Two qubits, and one mode with tilted coupling

With Pauli matrices X, Y, Z and an untruncated oscillator a, in units of a's quantum,
H = Z₁ + Z₂ + a†a + (0.6(X₁ + X₂) + 0.3(Z₁ + Z₂))(a + a†).
Bound the ground energy E from below, by sums of squares and by constraints on the ground state's moments.

Bounds are rounded outwards (lower ones down, upper ones up). Gaps and percentages come from the printed numbers, unless stated otherwise.

H is real and commutes with the relabelling (2 → 1, 1 → 2). A Ritz state with up to 16 quanta gives E ≤ −3.07931043, which is S ≈ 1.08 below the uncoupled level at −2.000. Dropping the square A†A with A = 0.6(X₁ + X₂) + 0.3(Z₁ + Z₂) + a leaves −0.9 + Z₁ + Z₂ − 0.72X₁X₂ − 0.36(X₁Z₂ + Z₁X₂) − 0.18Z₁Z₂, so E ≥ −3.3019, a gap of 0.21 S.

Any other squares A†A may be dropped too, if what remains acts on the qubits alone. Letting A combine a, a† and qubit operators of the same symmetry gives −3.0925, closing 94% of that gap. Further terms in A, the best pair first, with the runners-up in brackets:
X₁X₂a and X₁X₂a†: −3.0885, 96% closed (in their place, the pair with Z₁Z₂a would reach about −3.0902 and that with Y₁Y₂a −3.0915).
(X₁a + X₂a) and (X₁a† + X₂a†): −3.08004, 99.7% closed (in their place, the pair with Y₁Y₂a would reach about −3.08818 and that with Z₁Z₂a −3.08818).

Pruned and rounded, such a certificate is H = R + Σ Qᵢⱼvᵢ†vⱼ, with Q positive semidefinite and given by its lower triangle:
v = (X₁ + X₂, i(Y₁ + Y₂), Z₁ + Z₂, X₁Z₂ + Z₁X₂, Z₁Z₂, a, a†),
Q = [0.533; −0.354, 0.334; 0.137, −0.01, 0.102; 0.059, −0.076, −0.015, 0.021; 0.128, −0.165, −0.033, 0.044, 0.097; 0.498, −0.111, 0.309, −0.027, −0.059, 0.961; 0.102, −0.111, −0.009, 0.027, 0.059, 0, 0.039].
Expanding reproduces H's terms with oscillators, here up to adjoints and relabelling:
X₁a: 0.498 + 0.102 = 0.6
Z₁a: 0.309 − 0.009 = 0.3
a†a: 0.961 + 0.039 = 1
iY₁a: 0.111 − 0.111 = 0
X₁Z₂a: −0.027 + 0.027 = 0
Z₁Z₂a: −0.059 + 0.059 = 0
What remains is R = −2.116 + 0.05(X₁ + X₂) + 0.24(Z₁ + Z₂) − 0.762X₁X₂ + 0.056(X₁Z₂ + Z₁X₂) − 0.71Y₁Y₂ − 0.508Z₁Z₂, whose lowest eigenvalue gives E ≥ −3.107. This short version closes 88% of the first gap.

Allowing every A that is linear in the oscillator is the same as minimizing ⟨H⟩ over moments of degree 2 with all ⟨A†A⟩ ≥ 0, and gives −3.0793202. An eigenstate also has ⟨[H, O]⟩ = 0, which that optimum violates. Of the most violated cases, these four gain most, with shares from unrounded bounds:
[H, X₁Z₂a] = −0.3X₁ − 0.6Z₂ − 0.6iX₁Y₂ + 0.3iY₁Z₂ − X₁Z₂a + 2iY₁Z₂a − 1.2i(X₁Y₂a² + X₁Y₂a†a) + 0.6i(Y₁Z₂a² + Y₁Z₂a†a) has the mean −7.0e-4. Imposed alone, it closes 1.8% of what is left.
[H, Y₁Y₂a] = −0.3i(X₁Y₂ + Y₁X₂) + 0.6i(Y₁Z₂ + Z₁Y₂) − 2i(X₁Y₂a + Y₁X₂a) − Y₁Y₂a − 0.6i(X₁Y₂a² + X₁Y₂a†a + Y₁X₂a² + Y₁X₂a†a) + 1.2i(Y₁Z₂a² + Y₁Z₂a†a + Z₁Y₂a² + Z₁Y₂a†a) has the mean −0.0011. Imposed alone, it closes 1.2% of what is left.
[H, Z₁a] = −0.3 − 0.6iY₁ − 0.6Z₁X₂ − 0.3Z₁Z₂ − Z₁a − 1.2i(Y₁a² + Y₁a†a) has the mean 4.3e-4. Imposed alone, it closes 1.2% of what is left.
[H, Z₁Z₂a] = −0.3(Z₁ + Z₂) − 0.6i(Y₁Z₂ + Z₁Y₂) − Z₁Z₂a − 1.2i(Y₁Z₂a² + Y₁Z₂a†a + Z₁Y₂a² + Z₁Y₂a†a) has the mean 5.6e-4. Imposed alone, it closes under 1% of what is left.
A ground state has ⟨O†[H, O]⟩ ≥ 0 as well, since O cannot lower its energy. One case limits the fourth moment:
O = a²: ⟨1.2(X₁a†²a + X₂a†²a) + 0.6(Z₁a†²a + Z₂a†²a) + 2a†²a²⟩ ≤ 0.

In the table O runs over the products whose commutator fits the degree, and ⟨Oᵢ†[H, Oⱼ]⟩ is a positive matrix. A row keeps the bound from a subset of its constraints if that came out higher.
constraints | moments | lower bound | gap/S | time
degree 2: squares | 33 | −3.0793202 | 9.0e-6 | 10 ms
and [H, O] | 33 | −3.0793154 | 4.6e-6 | 10 ms
and O†[H, O] | 33 | −3.0793154 | 4.6e-6 | 30 ms
degree 4: squares alone | 80 | −3.0793202 | 9.0e-6 | 30 ms
and O†[H, O] for O = a² | 80 | −3.0793132 | 2.6e-6 | 30 ms
and [H, O] | 80 | −3.07931094 | 4.7e-7 | 40 ms
and O†[H, O] | 80 | −3.07931094* | 4.7e-7 | 0.1 s
*Proved, but the solver was too inaccurate to tell whether these constraints give more.
Squares of degree 4 alone gain nothing, as their quartic terms cannot cancel. The solver's residuals are bounded with the ground state's ‖aᵏψ‖ ≤ 1.8ᵏ, which follows from taking those powers for O. Maximizing ⟨H⟩ under the last row's constraints gives E ≤ −3.0793097 with no trial state.

With ⟨H⟩ held below the Ritz bound, the sixth row encloses these moments of the equal mixture of ground states:
moment | first row's optimum (uncertified) | proved
⟨Z₁⟩ | −0.781 | [−0.7814, −0.7813]
⟨X₁a⟩ | −0.787 | [−0.7867, −0.7866]
⟨Z₁a⟩ | −0.901 | [−0.9013, −0.9012]
⟨a²⟩ | 1.485 | [1.4847, 1.4849]
⟨a†a⟩ | 1.453 | [1.4530, 1.4531]